Weighted Anderson clusters for the spin-(½, 3/2) Heisenberg dimerized J₁–J₂ chain

Each cell n ∈ ℤ has spins aₙ and bₙ of lengths ½ and 3/2 (ħ = 1), and

H = Σₙ [aₙ·bₙ + 2 bₙ·aₙ₊₁ + 0.5 (aₙ·aₙ₊₁ + bₙ·bₙ₊₁)].

Bound the ground-state energy per cell, e, by sharing each coupling among its copies in a finite cluster, equally and then optimally.

Gaps come from the printed, rounded bounds.

If the translates of K add up to H, then e is at least K's lowest level. All bounds are verified and rounded outwards. On the consecutive sites a₁, b₁, a₂, b₂ (written a₁…b₂), equal shares give

K = (1/2) (a₁·b₁ + a₂·b₂ + a₁·a₂ + b₁·b₂) + 2 b₁·a₂.

For total spin 1, with a₁ + b₁ and a₁ + b₁ + a₂ of lengths (1, ½), (1, 3/2), (2, 3/2) or (2, 5/2), the matrix is [[−23/6, −√5/24, 5√3/24, 0], [−√5/24, −25/24, 17√15/120, 3√15/40], [5√3/24, 17√15/120, −121/40, 3/40], [0, 3√15/40, 3/40, −1/10]]. The sectors of K begin at −3.5 for total spin 0 (2 multiplets), −4 for 1 (4), −3 for 2 (4), −1.5 for 3 (3) and 3.5 for 4 (1). So e ≥ −4.

The lowest multiplet has ⟨a₁·b₁⟩ = −0.94 and ⟨a₂·b₂⟩ = 0.56. To first order, moving part of a positive coupling to a copy with a higher mean raises the level. Optimizing and rounding gives

K = a₂·b₂ + 2 b₁·a₂ + 0.5 a₁·a₂ + 0.5 b₁·b₂.

For total spin 0, with a₁ + b₁ of length 1 or 2, the matrix is [[−13/8, √15/8], [√15/8, −27/8]]. The sectors of K begin at −3.5 for total spin 0, −3.486 for 1, −3.015 for 2, −2.106 for 3 and 3.5 for 4. So e ≥ −3.5.

Matrix-product states of bond dimension χ give e ≤ −3.023 (χ = 2), −3.181 (χ = 4), −3.205 (χ = 8) and −3.215 (χ = 16 to 48). For 7 of the 12 clusters tried, picked by their results, the table has the lower bound with equal shares, that level's total spin, and the bound with optimized shares. A gap is the distance to −3.215 as a fraction of |e| ≈ 3.215.

cluster | spins | states | equal shares | total spin | gap | optimized | gap | time
b₁…a₃ | 4 | 64 | −3.5 | 0 | 8.9% | −3.5 | 8.9% | 0.02 s
b₁…b₃ | 5 | 256 | −3.285 | 3/2 | 2.2% | −3.282 | 2.1% | 0.07 s
b₁…a₄ | 6 | 512 | −3.267 | 1 | 1.6% | −3.265 | 1.6% | 0.07 s
b₁…b₄ | 7 | 2048 | −3.286 | ½ | 2.2% | −3.259 | 1.4% | 0.4 s
b₁…a₅ | 8 | 4096 | −3.282 | 0 | 2.1% | −3.253 | 1.2% | 0.6 s
a₁…a₅ | 9 | 8192 | −3.608 | ½ | 12% | −3.252 | 1.2% | 2 s
b₁…b₅ | 9 | 16384 | −3.250 | 3/2 | 1.1% | −3.235 | 0.62% | 3 s

So −3.235 ≤ e ≤ −3.215. The lower bound comes from the row b₁…b₅, whose shares are listed below. The cluster a₁…a₅, which cuts b₀·a₁, a₀·a₁, b₀·b₁ on the left and a₅·b₅, a₅·a₆, b₄·b₅ on the right, leaves an optimized gap of 0.037, which is 1.9 times the 0.020 of b₁…b₅, which cuts a₁·b₁, a₁·a₂, b₀·b₁ on the left and b₅·a₆, a₅·a₆, b₅·b₆ on the right. On b₁…b₄ optimizing gains 0.027. With the rest kept equal, reweighting aₙ·bₙ alone recovers 23% of the unrounded gain; bₙ·aₙ₊₁ alone, 8%; aₙ·aₙ₊₁ and bₙ·bₙ₊₁ alone, 70% (separate gains need not add up).

On b₁…b₅, the rounded shares below, listed from left to right, prove e ≥ −3.235. At the optimum, some state of the lowest level gives all copies of a term one mean. The means are uncertified.

term | copies' means at equal shares | new shares | common mean at the optimum | trial state
aₙ·bₙ | 0.47, 0.42, 0.40, 0.42 | 0.11, 0.33, 0.41, 0.15 | 0.418 | 0.399
bₙ·aₙ₊₁ | −1.24, −1.24, −1.24, −1.24 | 0.09, 0.52, 0.87, 0.52 | −1.242 | −1.240
aₙ·aₙ₊₁ | −0.11, −0.11, −0.09 | 0.05, 0.2, 0.25 | −0.099 | −0.092
bₙ·bₙ₊₁ | −2.47, −2.11, −2.09, −2.48 | 0.08, 0.18, 0.17, 0.07 | −2.238 | −2.178

Periodic rings have the uncertified energies per cell −3.1064 for 3 cells (above [−3.235, −3.215]), −3.2510 for 4 (below) and −3.1920 for 5 (above).

With coupling J on aₙ·aₙ₊₁ and bₙ·bₙ₊₁, the cluster a₁…b₂ has these rounded best shares. The upper bounds use χ ≤ 16.

J | equal-share bound | shares of aₙ·bₙ | e ≥ | e ≤
0.25 | −3.406 | 0, 1 | −2.743 | −2.686
0.75 | −4.693 | 0, 1 | −4.344 | −3.810
1 | −5.431 | 0, 1 | −5.25 | −4.454
1.5 | −7.225 | 0.5, 0.5 | −7.225 | −5.843